28 free fermions in an octomino

· A B C D E F
G H · · · · ·

A to H are unit squares. Spinless fermions fill the lowest 28 levels λₙ of the continuum −∇² in their union, which has hard walls. Bound each level and the total energy. Which level is sin πx sin πy?

Bounds are rounded outwards (lower ones down, upper ones up). Gaps and percentages come from the printed bounds.

With area 8, the Li–Yau bound on the sum is 2π×28²/8 ≥ 615.7. Cutting the region into rectangles, and freeing each side that isn't entirely wall, lowers every level. A rectangle's levels are π² times the sum of (half-waves/length)² along x and y:

piece | size | hard on | levels/π²
A | 1×1 | left, top | (1/2)² + (1/2)² = 1/2; (1/2)² + (3/2)² = 5/2; (3/2)² + (1/2)² = 5/2; (3/2)² + (3/2)² = 9/2; too high: (1/2)² + (5/2)² = 13/2
BCDEF | 5×1 | right, bottom, top | (1/10)² + 1 = 101/100; (3/10)² + 1 = 109/100; (1/2)² + 1 = 5/4; (7/10)² + 1 = 149/100; (9/10)² + 1 = 181/100; (11/10)² + 1 = 221/100; (13/10)² + 1 = 269/100; (3/2)² + 1 = 13/4; (17/10)² + 1 = 389/100; (1/10)² + 2² = 401/100; (3/10)² + 2² = 409/100; (1/2)² + 2² = 17/4; (7/10)² + 2² = 449/100; (19/10)² + 1 = 461/100; (9/10)² + 2² = 481/100; (11/10)² + 2² = 521/100; (21/10)² + 1 = 541/100; too high: (13/10)² + 2² = 569/100
GH | 2×1 | left, right, bottom | (1/2)² + (1/2)² = 1/2; 1 + (1/2)² = 5/4; (1/2)² + (3/2)² = 5/2; (3/2)² + (1/2)² = 5/2; 1 + (3/2)² = 13/4; 2² + (1/2)² = 17/4; (3/2)² + (3/2)² = 9/2; too high: 2² + (3/2)² = 25/4

Hard partitions raise every level:

piece | size | levels/π²
ABCDEF | 6×1 | (1/6)² + 1 = 37/36; (1/3)² + 1 = 10/9; (1/2)² + 1 = 5/4; (2/3)² + 1 = 13/9; (5/6)² + 1 = 61/36; 1 + 1 = 2; (7/6)² + 1 = 85/36; (4/3)² + 1 = 25/9; (3/2)² + 1 = 13/4; (5/3)² + 1 = 34/9; (1/6)² + 2² = 145/36; (1/3)² + 2² = 37/9; (1/2)² + 2² = 17/4; (11/6)² + 1 = 157/36; (2/3)² + 2² = 40/9; (5/6)² + 2² = 169/36; 1 + 2² = 5; 2² + 1 = 5; (7/6)² + 2² = 193/36; (13/6)² + 1 = 205/36; (4/3)² + 2² = 52/9; (3/2)² + 2² = 25/4; too high: (7/3)² + 1 = 58/9
GH | 2×1 | (1/2)² + 1 = 5/4; 1 + 1 = 2; (3/2)² + 1 = 13/4; (1/2)² + 2² = 17/4; 1 + 2² = 5; 2² + 1 = 5; (3/2)² + 2² = 25/4; too high: (5/2)² + 1 = 29/4

Crouzeix–Raviart levels μₙ on triangles of diameter at most h give 1/λₙ ≤ 1/μₙ + (0.1893h)² (Liu). This proves λ₃₀ ≥ 62.5, which lets the Lehmann–Goerisch method turn 29 piecewise polynomial Ritz functions into lower bounds. Level by level, there are four lower bounds and two upper ones:

n | ≥ cut | ≥ enclosing 7×2 box | ≥ Liu | ≥ Lehmann | ≤ Ritz | ≤ partitioned
1 | 4.93 | 2.66 | 8.52 | 8.58483 | 8.58486 | 10.15
2 | 4.93 | 3.27 | 10.20 | 10.22525 | 10.22526 | 10.97
3 | 9.96 | 4.28 | 11.07 | 11.10434 | 11.10436 | 12.34
4 | 10.75 | 5.69 | 12.15 | 12.19707 | 12.19708 | 12.34
5 | 12.33 | 7.50 | 13.71 | 13.75837 | 13.75838 | 14.26
6 | 12.33 | 9.71 | 15.87 | 15.93400 | 15.93401 | 16.73
7 | 14.70 | 10.07 | 17.93 | 18.01424 | 18.01425 | 19.74
8 | 17.86 | 10.67 | 19.64 | 19.73920 | 19.73921 | 19.74
9 | 21.81 | 11.68 | 22.74 | 22.87060 | 22.87061 | 23.31
10 | 24.67 | 12.33 | 26.48 | 26.65575 | 26.65577 | 27.42
11 | 24.67 | 13.09 | 28.69 | 28.91775 | 28.91779 | 32.08
12 | 24.67 | 14.90 | 30.69 | 30.95687 | 30.95693 | 32.08
13 | 24.67 | 15.35 | 32.36 | 32.65117 | 32.65122 | 37.29
14 | 26.54 | 17.12 | 36.25 | 36.58749 | 36.58757 | 39.76
15 | 32.07 | 18.78 | 39.04 | 39.40066 | 39.40087 | 40.58
16 | 32.07 | 19.73 | 39.69 | 39.98571 | 39.98595 | 41.95
17 | 38.39 | 22.40 | 40.79 | 41.11212 | 41.11238 | 41.95
18 | 39.57 | 22.60 | 42.24 | 42.61245 | 42.61263 | 43.05
19 | 40.36 | 22.76 | 42.70 | 43.08213 | 43.08236 | 43.87
20 | 41.94 | 23.01 | 44.64 | 45.06059 | 45.06091 | 46.34
21 | 41.94 | 24.01 | 46.22 | 46.69305 | 46.69337 | 49.35
22 | 44.31 | 25.42 | 46.92 | 47.40060 | 47.40097 | 49.35
23 | 44.41 | 26.18 | 48.81 | 49.34768 | 49.34812 | 49.35
24 | 44.41 | 26.83 | 48.81 | 49.34768 | 49.34812 | 49.35
25 | 45.49 | 27.24 | 51.59 | 52.22327 | 52.22387 | 52.92
26 | 47.47 | 29.45 | 53.52 | 54.22819 | 54.22909 | 56.21
27 | 51.42 | 30.01 | 55.46 | 56.18879 | 56.19010 | 57.03
28 | 53.39 | 31.47 | 56.48 | 57.25420 | 57.25592 | 61.69

Below, bracketing sums the cut and partitioned columns, and the finer Liu row and the last row sum theirs. The other rows are separate runs. Rows with a polynomial degree use Lehmann–Goerisch and Ritz, on meshes that are plain or graded towards the re-entrant corners. Liu's totals are compared with the last upper bound.

method | size | total ≥ | total ≤ | gap/upper | time
bracketing | 3 and 2 pieces | 832 | 992 | 16% | –
Liu, h = 0.25 | 732 edges | 830.8 | – | 13% | 0.1 s
Liu, h = 0.063 | 12144 edges | 943.2 | – | 0.94% | 3.2 s
degree 2 | 221 functions | no bound, as Ritz value 29 is 63.51 | 976.5 | – | 30 ms
degree 3 | 523 functions | 941 | 955 | 1.5% | 80 ms
degree 3, graded | 727 functions | 944.3 | 954.1 | 1.0% | 90 ms
degree 5, graded | 2671 functions | 952.1340 | 952.1420 | 0.00084% | 0.3 s

The function sin πx sin πy vanishes on every grid line, so 2π² = 19.739… is an exact level. Only the enclosure of λ₈ contains it, so it is that level, and simple. It has 8 nodal domains, which is all that Courant's theorem allows.